The order of the levels of a rounded exponential well

In the continuum in three dimensions, H = −∇² + V(r) (ħ = 1, mass ½), with V(r) = −60(1 + r)e^(−r). A level's label starts with its number of radial nodes plus one. In what order do the lowest levels come, and how short a proof does each step have?

Bounds are rounded outwards (lower ones down, upper ones up), and each staircase's heights away from the curve that it bounds, sometimes with an extra margin. Gaps between levels come from the printed numbers.

At a fixed energy ε, the reduced radial function obeys w″ = Qw, with Q = ℓ(ℓ + 1)/r² + (V − ε). By Sturm's theorem its zeros count the sector's levels below ε, and raising Q can only remove zeros. So a staircase above Q can prove that one level is below ε, and a staircase below Q that the next is above. The table lists consecutive levels from a validated integration, with the running number of states, not counting spin. It then gives the gap to the next level, between the middles of their intervals and relative to the lower one's binding energy, a separating ε, and the fewest steps found for the two staircases, with at most 60 each and round radii.

level | E between | states | gap | ε | steps
1s | −47.03 and −47.02 | 1 | 16% | −43 | 4 + 2
1p | −39.56 and −39.55 | 4 | 15% | −37 | 9 + 5
2s | −33.702 and −33.701 | 5 | 2.7% | −33.1 | 31 + 54
1d | −32.805 and −32.804 | 10 | 15% | −31 | 11 + 7
2p | −27.92 and −27.91 | 13 | 4.4% | −27.1 | 36 + 28
1f | −26.69 and −26.68 | 20 | 13% | −25 | 10 + 11
3s | −23.301 and −23.300 | 21 | 3.0% | – | none found
2d | −22.605 and −22.604 | 26 | 6.5% | −21.6 | 27 + 21
1g | −21.13 and −21.12 | 35 | – | – | –

Three of these pairs of staircases are written out below. On a step of height ±k², let a be k times its length. Then y = w′/w becomes k(y + k tanh a)/(k + y tanh a) for +k², and k(y − k tan a)/(k + y tan a) for −k². w starts at zero, and the last step adds a zero if it's entered with y < −k. A wall is an infinitely high step, which starts w at zero or ends the count. Each row gives the radius where a step ends, its height (proved in interval arithmetic), a, the new y and the zeros so far. The proof itself uses unrounded a and y.

For 1p < −37, Q = 2/r² + 37 + (−60 − 60r)e^(−r), and a staircase above Q must give at least one zero:
r | height | a | y | zeros
0.16 | wall | – | ∞ | 0
0.3 | 55.9 | 1.047 | 9.579 | 0
0.44 | 1.5 | 0.1715 | 4.204 | 0
0.8 | −8.3 | 1.037 | −0.1938 | 0
0.95 | −6 | 0.3674 | −1.172 | 0
1.1 | −3.2 | 0.2683 | −2.030 | 0
1.3 | 0.6 | 0.1549 | −3.199 | 0
1.7 | 8.1 | 1.138 | −10.38 | 0
∞ | 37.1 | – | k ≈ 6.091 | 1

For 2s > −37, Q = 37 − 60(1 + r)e^(−r), and a staircase below Q must give at most one zero:
r | height | a | y | zeros
0.82 | −23.1 | 3.941 | 4.672 | 1
1.05 | −11.1 | 0.7663 | 0.6237 | 1
1.25 | −6.1 | 0.4940 | −0.6217 | 1
1.5 | −1.7 | 0.3260 | −1.267 | 1
∞ | 3.5 | – | k ≈ 1.871 | 1

For 1d < −31, Q = 6/r² + 31 + (−60 − 60r)e^(−r), and a staircase above Q must give at least one zero:
r | height | a | y | zeros
0.27 | wall | – | ∞ | 0
0.43 | 55.14 | 1.188 | 8.947 | 0
0.56 | 7.64 | 0.3593 | 4.679 | 0
0.69 | −3.33 | 0.2372 | 2.616 | 0
0.99 | −7.24 | 0.8072 | −0.09654 | 0
1.15 | −5.3 | 0.3683 | −1.001 | 0
1.3 | −3.05 | 0.2620 | −1.737 | 0
1.45 | −0.62 | 0.1181 | −2.479 | 0
1.7 | 3.49 | 0.4670 | −3.946 | 0
2.45 | 14.14 | 2.820 | 5.060 | 1
∞ | 31.04 | – | k ≈ 5.571 | 1

For 2p > −31, Q = 2/r² + 31 + (−60 − 60r)e^(−r), and a staircase below Q must give at most one zero:
r | height | a | y | zeros
0.2 | 22 | 0.9381 | 6.387 | 0
0.32 | −7 | 0.3175 | 3.077 | 0
1.1 | −16.2 | 3.139 | 3.091 | 1
1.3 | −9.3 | 0.6099 | 0.5618 | 1
1.5 | −5.5 | 0.4690 | −0.5589 | 1
1.75 | −1.6 | 0.3162 | −1.137 | 1
∞ | 2.9 | – | k ≈ 1.703 | 1

For 1f < −25, Q = 12/r² + 25 + (−60 − 60r)e^(−r), and a staircase above Q must give at least one zero:
r | height | a | y | zeros
0.4 | wall | – | ∞ | 0
0.59 | 43.7 | 1.256 | 7.778 | 0
0.73 | 6.6 | 0.3597 | 4.238 | 0
0.86 | −2.5 | 0.2055 | 2.507 | 0
1.25 | −5.99 | 0.9545 | −0.3875 | 0
1.4 | −4.38 | 0.3139 | −1.135 | 0
1.55 | −2.47 | 0.2357 | −1.830 | 0
1.8 | 0.94 | 0.2424 | −2.903 | 0
2.25 | 6.82 | 1.175 | −9.091 | 0
∞ | 25.1 | – | k ≈ 5.010 | 1

For 3s > −25, Q = 25 − 60(1 + r)e^(−r), and a staircase below Q must give at most two zeros:
r | height | a | y | zeros
0.62 | −35.1 | 3.673 | 10.07 | 1
0.76 | −27.3 | 0.7315 | 1.972 | 1
0.88 | −24.4 | 0.5928 | −1.068 | 1
1.3 | −21.8 | 1.961 | 6.608 | 2
1.45 | −12.7 | 0.5346 | 2.144 | 2
1.6 | −9.5 | 0.4623 | 0.4516 | 2
1.7 | −6.5 | 0.2550 | −0.2034 | 2
1.85 | −4.6 | 0.3217 | −0.9482 | 2
2 | −1.9 | 0.2068 | −1.446 | 2
2.25 | 0.6 | 0.1936 | −2.019 | 2
∞ | 4.4 | – | k ≈ 2.098 | 2